The dipole moment μ_y of methylglyoxal from energy bounds alone

Methylglyoxal, C₃H₄O₂, has the SMILES CC(=O)C=O, whose order numbers its heavy atoms. The conformer taken has these (x, y, z) in Å and their images under x → −x: C1 (0, −0.67, 0.96), C2 (0, −0.36, −0.51), O3 (0, −1.19, −1.40), C4 (0, 1.12, −0.92), O5 (0, 2.03, −0.12), H on C1 (0.88, −0.22, 1.44), H on C1 (0, −1.75, 1.12), H on C4 (0, 1.27, −2.02). Ĥ is the Coulomb Hamiltonian of 8 electrons (30 more are frozen) in 8 orbitals: 2a″² 15a′² 3a″² 16a′² of Hartree–Fock (RHF) in cc-pVDZ, and the span of their 4 most occupied MP2 natural virtuals. Its rounded integrals define a finite-basis problem, not the continuum one. Energies are in mEh, with totals counted from E(RHF) = −265.661 Eh. The Fock levels are 2a″ −550 (41% on O5), 15a′ −509, 3a″ −508 (48% on O3), 16a′ −420 (32% on O3), 4a″ 195 (30% on C4), 5a″ 426 (36% on C2), 17a′ 853 and 18a′ 926. Percentages are uncertified weights of orbitals on atoms and, below, of vectors in excitations i → a of the RHF determinant (only the largest are listed).

ψ is the lowest of 900 ¹A′ states (in Cs), and A is the dipole moment μ_y, Σqy over all charges q, about the centre of nuclear charge (in D). Operators are projected on these states. Enclose ⟨A⟩ in ψ from the concavity of the lowest energy of Ĥ + λA, using a sharp floor under the second level and these trial states, found anew at each λ in fixed orbitals: configuration interaction truncated by excitation rank. Bounds are rounded outwards. Widths are taken from the printed bounds; other table entries, intermediate steps and diagnostics use unrounded values.

As exceptions, the worked example's bounds on ⟨A⟩, its δ, each λ* and ratios quoted in the text come from the printed numbers. The Ritz bound U is rounded up, and Temple's L down.

Shell by shell, RHF gives 5.889 (frozen electrons) − 2×3.777 (2a″) − 2×1.025 (15a′) + 2×2.319 (3a″) − 2×0.600 (16a′) ≈ −0.28. A's spectrum lies between A₋ = −45.6 and A₊ = 42.6. With ψ as a trial state, the lowest ¹A′ level of Ĥ + λ(A + 0.3) obeys E₀(λ) ≤ E₀(0) + λ(⟨A⟩ + 0.3). So ⟨A⟩ is enclosed by a Ritz bound U ≥ E₀(0) and Temple's L = E − σ²/(β − E) ≤ E₀(±λ), where E and σ are a trial state's mean energy and spread. β is the second level (at λ = 0, 68% 3a″ → 4a″) rounded down, and is proved by an untimed Cholesky factorization after lifting the lowest state. λ is in mEh per D.

CISDT (289 functions) has U = −77.9. At λ = 20, L = −86.53 − 84.324²/(285 + 86.53) ≈ −105.7, so ⟨A⟩ ≥ −0.3 + (−105.7 + 77.9)/20 ≈ −1.7. At λ = −20, L = −88.75 − 85.147²/(320 + 88.75) ≈ −106.5, so ⟨A⟩ ≤ −0.3 + (−77.9 + 106.5)/20 ≈ 1.2.
λ | E | σ | β | L | ⟨A⟩
−100 | −558.4 | 114 | −541 | −1299.7 | ≤ 12.0
−50 | −153.6 | 69.2 | 109 | −171.9 | ≤ 1.6
−20 | −88.7 | 85.1 | 320 | −106.5 | ≤ 1.2
−10 | −80.8 | 87.3 | 376 | −97.6 | ≤ 1.7
−5 | −78.8 | 87.7 | 399 | −94.9 | ≤ 3.1
0 | −77.9 | 87.8 | 405 | −94.0 | –
5 | −78.3 | 87.5 | 381 | −95.0 | ≥ −3.8
10 | −79.8 | 86.8 | 353 | −97.3 | ≥ −2.3
20 | −86.5 | 84.3 | 285 | −105.7 | ≥ −1.7
50 | −147.1 | 67.0 | 37 | −171.5 | ≥ −2.2
100 | −655.0 | 141 | −605 | −1053.9 | ≥ −10.1

Summed over excited states, the uncertified curvature −E₀″(0) is χ = 2×1.70²/486 (68% 3a″ → 4a″) + 2×2.03²/499 (66% 2a″ → 4a″) + 2×2.03²/1013 (72% 16a′ → 17a′) + 2×1.67²/1186 (60% 15a′ → 18a′) + … ≈ 0.0464. If the uncertainty δ = U − L(0) = 16.1 and χ stayed constant, ±λ would give a width of 2δ/λ + χλ, which is least, 2.4, at λ* = √(32.2/0.0464) ≈ 26. Of the actual 2.9, rounding aside, about 57% comes from the errors of L, 34% from curvature and the rest from the error of U.

For each trial space, trying round λ in a range set by λ*, the excitation gap and A's spread, and with the width in units of 0.0263, the distance from RHF's −0.2768 to the uncertified true −0.2505:
trial | dimension | ms each | δ | λ* | best λ tried | lower | upper | width
RHF | 1 | <0.1 | 330 | 120 | ±20 | −26 | 22 | 1800
CISD | 81 | 0.4 | 18 | 28 | ±20 | −2.2 | 1.5 | 140
CISDT | 289 | 3 | 16 | 26 | ±20 | −1.7 | 1.2 | 110
CISDTQ | 611 | 18 | 0.34 | 3.8 | ±5 | −0.45 | −0.06 | 15
CISDTQ5 | 819 | 43 | 0.25 | 3.3 | ±5 | −0.42 | −0.08 | 13
CISDTQ56 | 891 | 58 | 0.0018 | 0.28 | ±0.2 | −0.265 | −0.237 | 1.1

From CISDT to CISDTQ56, δ shrinks 8900-fold and the width 100-fold. The RHF value, −0.2768, is first excluded by CISDTQ56, and that proves that correlation in this space raises ⟨A⟩ by 0.011 to 0.040 D. ⟨A⟩ is negative, as CISDTQ is the first to prove. Of the uncertified shift, 0.0263, changes of occupation (chiefly 2a″ −0.036, 3a″ −0.046, 4a″ +0.056, 5a″ +0.028 and 17a′ +0.014) supply −0.0876. The other 0.1139 is off-diagonal, A_pq times the density matrix, with its largest terms from 2a″–3a″ (2×4.26×0.0154 ≈ 0.13), 4a″–5a″ (2×5.23×(−0.00598) ≈ −0.063) and 3a″–4a″ (2×2.44×0.00575 ≈ 0.028).

Varying C4–O5 (moving its two sides rigidly), with new orbitals, CISDTQ56 gives:
C4–O5 | RHF value | β − U | δ | λ | lower | upper
1.21 Å | −0.277 | 485 | 0.0018 | ±0.2 | −0.265 | −0.237
1.40 Å | −0.976 | 402 | 0.0043 | ±0.5 | −0.699 | −0.651
1.60 Å | −1.694 | 314 | 0.0094 | ±0.5 | −1.101 | −1.021

So ⟨A⟩ falls at each step from 1.21 Å to 1.60 Å.